A one-dimensional mixture of three Bose gases with contact repulsion

Spinless particles fill an infinite line, with ħ = 1, total density 1 and pair potentials λc δ(x − x′). We bound the ground-state energy per particle, E, at λ = 0.02, 0.1, 1 and 2.

Species | Density | Mass | c with A | c with B | c with C
A (boson) | 0.1 | 1 | 6 | 2 | 3
B (boson) | 0.6 | 0.5 | 2 | 4 | 3
C (boson) | 0.3 | 2 | 3 | 3 | 6

Bounds on E and e(γ) are rounded outwards (lower ones down, upper ones up). Gaps come from the printed numbers.

A Lieb–Liniger gas of density n, inverse mass μ and coupling g has the energy density μn³e(γ)/2, with γ = g/(μn). Here e rises from γ at weak coupling to π²/3, and is enclosed from its integral equation, at the unrounded γ. The lowest state of any symmetry is bosonic, so this is a lower bound for any set of species that share μ and g. Split H into such pieces, where the μ's of those that hold a species add to at most its 1/mass, and the g's of those that hold a pair to at most its λc. The pieces' energies add to a lower bound.

λ | Piece | n | μ | g | γ | e(γ) ≥ | Energy
0.02 | ABC | 1 | 0.27 | 0.04 | 0.148 | 0.12536 | 0.016924
0.02 | AC | 0.4 | 0.046 | 0.02 | 1.09 | 0.68098 | 0.001002
0.02 | BC | 0.9 | 0.12 | 0.02 | 0.185 | 0.15357 | 0.006717
0.02 | A | 0.1 | 0.684 | 0.06 | 0.877 | 0.57750 | 0.000198
0.02 | B | 0.6 | 1.61 | 0.02 | 0.0207 | 0.019467 | 0.003385
0.02 | C | 0.3 | 0.064 | 0.04 | 2.08 | 1.0788 | 0.000932
So E ≥ 0.02915.
0.1 | ABC | 1 | 0.32 | 0.2 | 0.625 | 0.4402 | 0.07043
0.1 | AC | 0.4 | 0.036 | 0.1 | 6.94 | 2.036 | 0.00235
0.1 | BC | 0.9 | 0.139 | 0.1 | 0.799 | 0.5367 | 0.02719
0.1 | A | 0.1 | 0.644 | 0.3 | 4.66 | 1.710 | 0.00055
0.1 | B | 0.6 | 1.541 | 0.1 | 0.108 | 0.09381 | 0.01561
0.1 | C | 0.3 | 0.005 | 0.2 | 133 | 3.193 | 0.00022
So E ≥ 0.1163.
1 | ABC | 1 | 0.497 | 2 | 4.02 | 1.5893 | 0.3949
1 | BC | 0.9 | 0.00283 | 0.014 | 5.50 | 1.8469 | 0.0019
1 | A | 0.1 | 0.503 | 4 | 79.5 | 3.1305 | 0.0008
1 | B | 0.6 | 1.50017 | 1.986 | 2.21 | 1.1198 | 0.1814
1 | C | 0.3 | 0.00017 | 3.986 | 78200 | 3.2884 | 8×10⁻⁶
So E ≥ 0.579. Unused coupling: AC 1, BC 0.986.
2 | ABC | 1 | 0.5 | 3.4 | 6.80 | 2.019 | 0.5048
2 | AB | 0.7 | 0.24 | 0.55 | 3.27 | 1.421 | 0.0585
2 | A | 0.1 | 0.26 | 8.05 | 310 | 3.247 | 0.0004
2 | B | 0.6 | 1.26 | 4.05 | 5.36 | 1.825 | 0.2483
So E ≥ 0.812. Unused coupling: AB 0.05, AC 2.6, BC 2.6, CC 8.6.

From above, a group of species shares one Lieb–Liniger wavefunction, with μ averaged over its particles and g over its pairs. Groups that overlap are independent, and add the mean field λc n n′ for each two of their species. Separate domains divide the line; n is then the density inside one, and its energy is weighted by its share.

λ | Group | Domain (share) | n | μ | g | γ | e(γ) ≤ | Energy
0.02 | A | 1 (1) | 0.1 | 1 | 0.12 | 1.20 | 0.7334 | 0.000367
0.02 | B | 1 (1) | 0.6 | 2 | 0.08 | 0.0667 | 0.05966 | 0.012887
0.02 | C | 1 (1) | 0.3 | 0.5 | 0.12 | 0.800 | 0.5372 | 0.003626
Mean field adds 0.015000, so E ≤ 0.03188.
0.1 | A | 1 (1) | 0.1 | 1 | 0.6 | 6.00 | 1.919 | 0.00096
0.1 | B | 1 (1) | 0.6 | 2 | 0.4 | 0.333 | 0.2589 | 0.05592
0.1 | C | 1 (1) | 0.3 | 0.5 | 0.6 | 4.00 | 1.585 | 0.01070
Mean field adds 0.07500, so E ≤ 0.1426.
1 | AB | 1 (0.71) | 70/71 | 13/7 | 174/49 | 1.94 | 1.0292 | 0.6503
1 | C | 2 (0.29) | 30/29 | 0.5 | 6 | 11.6 | 2.4125 | 0.1936
So E ≤ 0.844.
2 | AB | 1 (0.74) | 35/37 | 13/7 | 348/49 | 4.04 | 1.594 | 0.9271
2 | C | 2 (0.26) | 15/13 | 0.5 | 12 | 20.8 | 2.743 | 0.2739
So E ≤ 1.201.

Method | λ = 0.02 | λ = 0.1 | λ = 1 | λ = 2
E ≥, pieces of one species (0.03 s per λ) | 0.01687 | 0.0675 | 0.331 | 0.455
E ≥, pieces of up to two species (0.06 s) | 0.02776 | 0.1081 | 0.543 | 0.768
E ≥, pieces of up to three species (0.08 s) | 0.02915 | 0.1163 | 0.579 | 0.812
E ≤, all independent | 0.03188 | 0.1426 | 1.082 | 1.956
E ≤, one group | 0.03220 | 0.1427 | 0.866 | 1.269
E ≤, all apart | 0.04141 | 0.1743 | 0.905 | 1.260
E ≤, best grouping | 0.03188 | 0.1426 | 0.844 | 1.201
best gap/upper bound | 8.6% | 18% | 31% | 32%